Cutting a C₂₂H₁₆ dication with four hexagons into fragments: lower bounds in the Hubbard model

The neutral parent is C₂₂H₁₆, with the SMILES C=Cc1ccc2ccc3cc(-c4ccccc4)ccc3c2c1. Its 22 carbons, numbered in that order, have one π orbital each, and the 25 bonds are 1–2–…–17, 18–19–20–21–22, 3–22, 6–21, 9–20, 11–18 and 12–17. The Hamiltonian is H = −t Σ hᵢⱼ + U Σ nᵢ↑nᵢ↓, where hᵢⱼ = Σσ (c†ᵢσ cⱼσ + h.c.) hops along a bond. Here t = 1 and U = 4, so energies are in units of t.

We bound E₀, the lowest energy of this finite lattice model with 20 π electrons, using interacting pieces of at most six atoms.

Bounds are rounded outwards (lower ones down, upper ones up), unless marked “about”. Gaps and percentages come from the printed numbers.

From above, the best determinant found, with Sᶻ = 1, gives −13.231 and a matrix-product state of bond dimension 300 gives E₀ ≤ −16.363, with a hopping energy of −24.2. For a lower bound, put xᵢ = nᵢ − 1 and qᵢ = xᵢ²/2. Since Σxᵢ = −2, the on-site terms equal 4Σqᵢ − 4, and any multiple μ(Σxᵢ + 2) can be subtracted. If H is cut into pieces, E₀ is at least the sum of their lowest eigenvalues, each taken over all electron numbers N and spins S (Anderson's bound).

Start with the bonds. Each term is shared equally among those of the 25 pieces that contain it. Here μ = −2.4, which leaves a constant of 0.8. Like pieces share a row.

piece | how many | N, S | energy ≥
−h₁₂ + 4q₁ + 2q₂ + 2.4x₁ + 1.2x₂ | 1 | 1, 1/2 | −1.305
−h₂₃ + 2q₂ + (4/3)q₃ + 1.2x₂ + 0.8x₃ | 13 | 2, 0 | −1.350
−h₄₅ + 2(q₄ + q₅) + 1.2(x₄ + x₅) | 7 | 2, 0 | −1.237
−h₆,₂₁ + (4/3)(q₆ + q₂₁) + 0.8(x₆ + x₂₁) | 4 | 2, 0 | −1.442

So E₀ ≥ 0.8 − 1.305 − 13×1.350 − 7×1.237 − 4×1.442 = −32.482. The pieces' ground states disagree: ⟨q₂⟩ is 0.158 in {2, 3} but 0.225 in {1, 2} (the symmetry-averaged trial state has 0.118). Moving a little of a term to the piece where it contributes the higher energy raises the sum.

The next table tunes the shares, then adds a free-electron piece that spans the whole graph (its minimum is −Σ|one-electron levels|), and then lets overlapping pieces trade terms Sᵢ·Sⱼ, xᵢxⱼ and longer hops that cancel in the sum. Each entry has its own tuned μ. A piece that lies inside a larger one is dropped. A linking piece is a bond that those rings miss, with its neighbours if that makes at most six.

pieces | how many | atoms in each | equal | tuned | free piece | trades | gap/hopping energy | seconds
bonds | 25 | 2 | −32.40 | −32.11 | −25.11 | −25.11 | 36% | 3.5
stars (an atom and its neighbours) | 21 | 3–4 | −21.49 | −20.02 | −20.02 | −19.75 | 14% | 5.7
connected triples | 35 | 3 | −23.63 | −22.47 | −21.72 | −20.96 | 19% | 14
hexagons with linking pieces | 6 | 5–6 | −19.61 | −18.97 | −18.81 | −18.51 | 8.9% | 30
connected sets of four | 56 | 4 | −22.88 | −19.50 | −19.50 | −19.11 | 11% | 130
bonds with all their neighbours | 24 | 4–6 | −21.20 | −18.99 | −18.99 | −18.46 | 8.7% | 75

For the bonds with all their neighbours, the three steps remove 46%, 0% and 11% of the equal shares' gap. Without the free piece, the tuned bonds do worse than simply dropping U, which gives about −29.22.

Here is a whole certificate on the hexagons with linking pieces, with the shares from the column “free piece” rounded. Here μ = −1.2, which leaves a constant of −1.6. A piece's slack is its mean in the trial state less its bound.

piece | copies | N, S | energy ≥ | slack
−(h₁₂ + h₂₃) − 0.4(h₃₄ + h₃,₂₂) + 4(q₁ + q₂) + 2.5q₃ + 0.7(q₄ + q₂₂) + 1.2(x₁ + x₂) + 0.6x₃ + 0.1(x₄ + x₂₂) | 1 | 5, 1/2 | −1.826 | 0.191
−0.6(h₃₄ + h₃,₂₂) − h₄₅ − 0.9h₅₆ − 0.4h₆,₂₁ − 0.7h₂₁,₂₂ + 1.5q₃ + 3.3(q₄ + q₂₂) + 4q₅ + 2.1q₆ + 2.2q₂₁ + 0.6x₃ + 1.1(x₄ + x₂₂) + 1.2x₅ + 0.5(x₆ + x₂₁) | 1 | 5, 1/2 | −2.751 | 0.433
−0.9h₆₇ − 0.4(h₆,₂₁ + h₉,₂₀) − h₇₈ − 0.8h₈₉ − 0.5h₂₀,₂₁ + 1.9(q₆ + q₉) + 4(q₇ + q₈) + 1.7q₂₀ + 1.8q₂₁ + 0.7(x₆ + x₂₀) + 1.2(x₇ + x₈) + 0.6(x₉ + x₂₁) | 1 | 6, 0 | −2.630 | 0.538
−0.8(h₉,₁₀ + h₁₉,₂₀) − 0.4h₉,₂₀ − 0.6(h₁₀,₁₁ + h₁₁,₁₈) − h₁₈,₁₉ + 2.1q₉ + 3.5q₁₀ + 1.3q₁₁ + 3.4q₁₈ + 4q₁₉ + 2.3q₂₀ + 0.6x₉ + 1.1x₁₀ + 0.5(x₁₁ + x₂₀) + x₁₈ + 1.2x₁₉ | 1 | 5, 1/2 | −2.713 | 0.425
−0.4(h₁₀,₁₁ + h₁₁,₁₈) − h₁₁,₁₂ − 0.3(h₁₂,₁₃ + h₁₂,₁₇) + 0.5q₁₀ + 2.7q₁₁ + 2.5q₁₂ + 0.4(q₁₃ + q₁₇) + 0.6q₁₈ + 0.1(x₁₀ + x₁₃ + x₁₇) + 0.7x₁₁ + 0.6x₁₂ + 0.2x₁₈ | 1 | 6, 0 | −1.594 | 0.330
−0.7(h₁₂,₁₃ + h₁₂,₁₇) − (h₁₃,₁₄ + h₁₄,₁₅ + h₁₅,₁₆ + h₁₆,₁₇) + 1.5q₁₂ + 3.6(q₁₃ + q₁₇) + 4(q₁₄ + q₁₅ + q₁₆) + 0.6x₁₂ + 1.1(x₁₃ + x₁₇) + 1.2(x₁₄ + x₁₅ + x₁₆) | 1 | 6, 0 | −3.445 | 0.098
−0.1(h₅₆ + h₆₇) − 0.2(h₆,₂₁ + h₈₉ + h₉,₁₀ + h₉,₂₀ + h₁₉,₂₀) − 0.5h₂₀,₂₁ − 0.3h₂₁,₂₂ + 0.1x₂₁ | 1 | free | −2.388 | 0.568

So E₀ ≥ −1.6 − 1.826 − 2.751 − 2.630 − 2.713 − 1.594 − 3.445 − 2.388 = −18.947. The slacks add up to 2.583, which is this certificate's gap up to rounding, and 22% of that lies in the free piece. The best entry in the table of all the cuts gives −18.46 ≤ E₀ ≤ −16.363.